A moment hierarchy for spins 3/2 on a trivalent cage of 6 quadrilaterals and 11 hexagons

All 30 sites have spin s = 3/2. H = Σ J Sᵢ·Sⱼ over 45 bonds:
J = 1 on the path 1–2–…–30, 1–22, 1–30, 2–5, 3–20, 4–11, 6–29, 7–10, 8–27, 9–14, 12–19, 13–16, 15–26, 17–24, 18–21, 23–30, 25–28
It has 1.2×10¹⁸ states and 12 site symmetries. Enclose its ground-state energy E₀.

Bounds are rounded outwards (lower ones down, upper ones up). Gaps and percentages come from the printed bounds.

Luttinger–Tisza. The matrix J has det(x − J) = (x + 3)(x − 3)(x² + x − 1)(x² − x − 1)(x² + 3x + 1)(x² − 3x + 1)(x⁴ − 4x² + 1)²(x⁶ − 9x⁴ + 19x² − 9)². Its lowest eigenvalue is −3, so J + μ ⪰ 0 for μ = 3. Then H + ½Σ μSᵢ² is a sum of squares, and E₀ ≥ −½Σ μ s(s+1) = −½(30×3×3.75) ≥ −168.75. With s² instead, unentangled states have ⟨H⟩ ≥ −101.25.

Or split H into solvable pieces and their symmetry images, and add up the minima. S(A) sums the spins on the sites A:
  0.5 S₁·S(2,22,30) ≥ −0.5×(3/2)×(9/2 + 1) = −4.125 [12 images]
  0.5 S₄·S(3,5,11) ≥ −0.5×(3/2)×(9/2 + 1) = −4.125 [12 images]
  0.5 S₆·S(5,7,29) ≥ −0.5×(3/2)×(9/2 + 1) = −4.125 [6 images]
Pairs in several pieces get their full J: 2×0.5 = 1 on 1–2, 1–22, 1–30, 4–5, 4–11, 6–29 (and pairs equivalent by symmetry). So E₀ ≥ −12×4.125 − 12×4.125 − 6×4.125 = −123.75. Luttinger–Tisza's optimum would make 0.5 S₁·S(2,22,30) ≈ −5.6, below its minimum.

Matrix-product states of spin 0 keeping 10, 30, 100 and 300 multiplets (110 s) certify E₀ ≤ −113.70, −116.20, −116.96 and −117.08. From below, minimize ⟨H⟩ over moments that obey ⟨O†O⟩ ≥ 0 for O in a growing span of operators, and two commutator conditions that any ground state meets. Quadratics are Sᵢ·Sⱼ, Sᵢ×Sⱼ and the symmetric traceless tensors SᵢᵃSⱼᵇ (also with i = j). Gaps are relative to the best trial energy, −117.08:
  the identity and the 30 spins, which is Luttinger–Tisza with the best μ (46 moments, <0.1 s): E₀ ≥ −168.75, gap 44%
  + quadratics on the 45 bonds (479 moments, 0.4 s): E₀ ≥ −119.12, gap 1.7%
  + quadratics on 123 pairs within distance 2 (2070 moments, 11 s): E₀ ≥ −118.39, gap 1.1%
  + ⟨[H, Sᵢ·Sⱼ×Sₖ]⟩ = 0 on connected sites (2070 moments, 7 s): no gain at this precision
  + ⟨[O†, [H, O]]⟩ ≥ 0 on bonds (2070 moments, 7 s): no gain at this precision
So −3.947 ≤ E₀/30 ≤ −3.902. Entanglement gains at least −101.25 + 117.08 = 15.83, and the enclosure's width, 1.31, is 8.3% of that.

The quadratics gain 50.36 in reaching −118.39. That bound falls to −122.67 (8% of the gain lost) without Sᵢ·Sⱼ, falls to −148.93 (61% of the gain lost) without Sᵢ×Sⱼ and barely changes without the tensors.

Uncertified mean ⟨Sᵢ·Sⱼ⟩ in the last relaxation (trial state in brackets), for 87 of the 435 pairs:
  distance 1: −2.60 (−2.56) on 6 pairs like 1–2, −2.65 (−2.63) on 6 pairs like 1–22, −2.65 (−2.63) on 12 pairs like 1–30, −2.65 (−2.63) on 6 pairs like 4–5, −2.61 (−2.57) on 12 pairs like 4–11, −2.61 (−2.59) on 3 pairs like 6–29
  distance 2: 1.99 (1.98) on 12 pairs like 1–3
  distance 3: −1.96 (−1.92) on 12 pairs like 1–4
  distance 4: 1.87 (1.77) on 12 pairs like 1–7
  distance 5: −1.84 (−1.74) on 6 pairs like 1–8
The pieces' gap of 5.7% arises as the trial state's unrounded correlations give 0.5 S₁·S(2,22,30) ≈ −3.91 against −4.125, 0.5 S₄·S(3,5,11) ≈ −3.91 against −4.125 and 0.5 S₆·S(5,7,29) ≈ −3.86 against −4.125.

With ⟨H⟩ at most the trial energy, quadratics and commutators certify that in any ground state ⟨Sᵢ·Sⱼ⟩, averaged over the 6 pairs like 1–2, is in [−2.82, −2.16], out of [−3.75, 2.25]. Likewise S(S+1) ≤ 18.9, so the total spin is at most 3. As no loop is frustrated, Lieb–Mattis does better, and gives exactly 0.